Quenched free energy of a disordered directed polymer on three lanes

A directed path runs along three lanes, and at each step stays, with weight x, or moves to an adjacent lane. It then gains the weight u, v or w of the lane it is in. Steps are independently of type A with v = 1, B with v = 6 or C with v = 4, equally likely, and x = 3, u = 1 and w = 2 throughout. Bound γ = lim ⟨ln Z⟩/N = −βf per step.

Bounds are rounded outwards (lower ones down, upper ones up), as are the least and greatest ratios below. Gaps come from the printed numbers.

The state is the lane. From the old state (row) to the new (column), the transfer matrices are A = [3 1 0; 1 3 2; 0 1 6], B = [3 6 0; 1 18 2; 0 6 6] and C = [3 4 0; 1 12 2; 0 4 6].

By Jensen, averaging Z itself bounds γ from above: (1/3)A + (1/3)B + (1/3)C = [9 11 0; 3 33 6; 0 11 18]/3 has the characteristic polynomial λ³ − 20λ² + 106λ − 154 and top eigenvalue 12.5117, so γ ≤ 2.5267. Multiplying each type's matrix by some c > 0 only adds ⟨ln c⟩ to γ, but can improve this annealed bound (Morita). Annealing shifts the types' frequencies to 0.134, 0.508 and 0.358, and c = (7, 2, 3) counters that. It gives [36 31 0; 12 93 24; 0 31 72]/3, with eigenvalue 38.3359, and subtracting (1/3) ln 7 + (1/3) ln 2 + (1/3) ln 3 leaves γ ≤ 2.4005. Such weights on runs of 2 and 3 steps give 2.39876 and 2.39859. From below, ln Z is convex in the entries' logarithms, so each entry may be replaced by its geometric mean: [3 2.8845 0; 1 8.6535 2; 0 2.8845 6] has eigenvalue 10.3663, and γ ≥ 2.3385.

End the product of matrices with the column e = (1, 2, 1), which doesn't change γ. A step M after the k steps W multiplies Z by a weighted mean of the ratios of WMe's components to We's, whatever came earlier. So the mean logarithms of the least and greatest ratio bound γ.
k = 0: Ae = (5, 9, 8): 9/2 to 8; Be = (15, 39, 18): 15 to 39/2; Ce = (11, 27, 14): 11 to 14. So (1/3) ln(9/2) + (1/3) ln 15 + (1/3) ln 11 ≤ γ ≤ (1/3) ln 8 + (1/3) ln(39/2) + (1/3) ln 14, or 2.203 ≤ γ ≤ 2.563.
k = 1: AAe = (24, 48, 57): 24/5 to 57/8; ABe = (84, 168, 147): 84/5 to 56/3; ACe = (60, 120, 111): 12 to 111/8; BAe = (69, 183, 102): 23/5 to 17/3; BBe = (279, 753, 342): 93/5 to 251/13; BCe = (195, 525, 246): 13 to 41/3; CAe = (51, 129, 84): 51/11 to 6; CBe = (201, 519, 264): 201/11 to 173/9; CCe = (141, 363, 192): 141/11 to 96/7. So 2.319 ≤ γ ≤ 2.467.
k = 2: AAAe = (120, 282, 390): 5 to 130/19; AABe = (420, 882, 1050): 35/2 to 350/19; AACe = (300, 642, 786): 25/2 to 262/19; ABAe = (390, 822, 795): 65/14 to 265/49; ABBe = (1590, 3222, 2805): 265/14 to 537/28; ABCe = (1110, 2262, 2001): 185/14 to 667/49; ACAe = (282, 606, 633): 47/10 to 211/37; ACBe = (1122, 2286, 2103): 187/10 to 381/20; ACCe = (786, 1614, 1515): 131/10 to 505/37; BAAe = (360, 1002, 630): 120/23 to 105/17; BABe = (1260, 3402, 1890): 420/23 to 1134/61; BACe = (900, 2442, 1386): 300/23 to 231/17; BBAe = (1305, 3567, 1710): 145/31 to 5; BBBe = (5355, 14517, 6570): 595/31 to 19.279; BBCe = (3735, 10137, 4626): 415/31 to 257/19; BCAe = (927, 2541, 1278): 309/65 to 213/41; BCBe = (3717, 10071, 4698): 1239/65 to 19.183; BCCe = (2601, 7059, 3330): 867/65 to 555/41; CAAe = (264, 714, 534): 88/17 to 89/14; CABe = (924, 2394, 1554): 308/17 to 798/43; CACe = (660, 1722, 1146): 220/17 to 191/14; CBAe = (939, 2469, 1344): 313/67 to 56/11; CBBe = (3849, 9999, 5064): 1283/67 to 19.266; CBCe = (2685, 6987, 3576): 895/67 to 149/11; CCAe = (669, 1767, 1020): 223/47 to 85/16; CCBe = (2679, 6957, 3660): 19 to 19.166; CCCe = (1875, 4881, 2604): 625/47 to 217/16. The unrounded ratios give 2.359 ≤ γ ≤ 2.428.

Gaps are relative to the plain annealed bound's excess over the last row's midpoint, 0.128.
k | sequences | γ ≥ | γ ≤ | gap | time
2 | 27 | 2.359 | 2.428 | 54% | <0.01 s
3 | 81 | 2.379 | 2.412 | 26% | <0.01 s
4 | 243 | 2.389 | 2.405 | 13% | <0.01 s
5 | 729 | 2.3942 | 2.4014 | 5.6% | <0.01 s
6 | 2,187 | 2.3965 | 2.3999 | 2.7% | 0.02 s
7 | 6,561 | 2.3976 | 2.3992 | 1.3% | 0.04 s
8 | 19,683 | 2.39812 | 2.39883 | 0.55% | 0.1 s
10 | 177,147 | 2.39845 | 2.39861 | 0.13% | 1 s

The periodic chain ABC = [66 480 84; 90 960 252; 57 804 336] grows at 2.3731 per step, below γ. Long pure stretches, with eigenvalues 6.6017, 19.2728 and 13.4556, give 2.4818, above γ.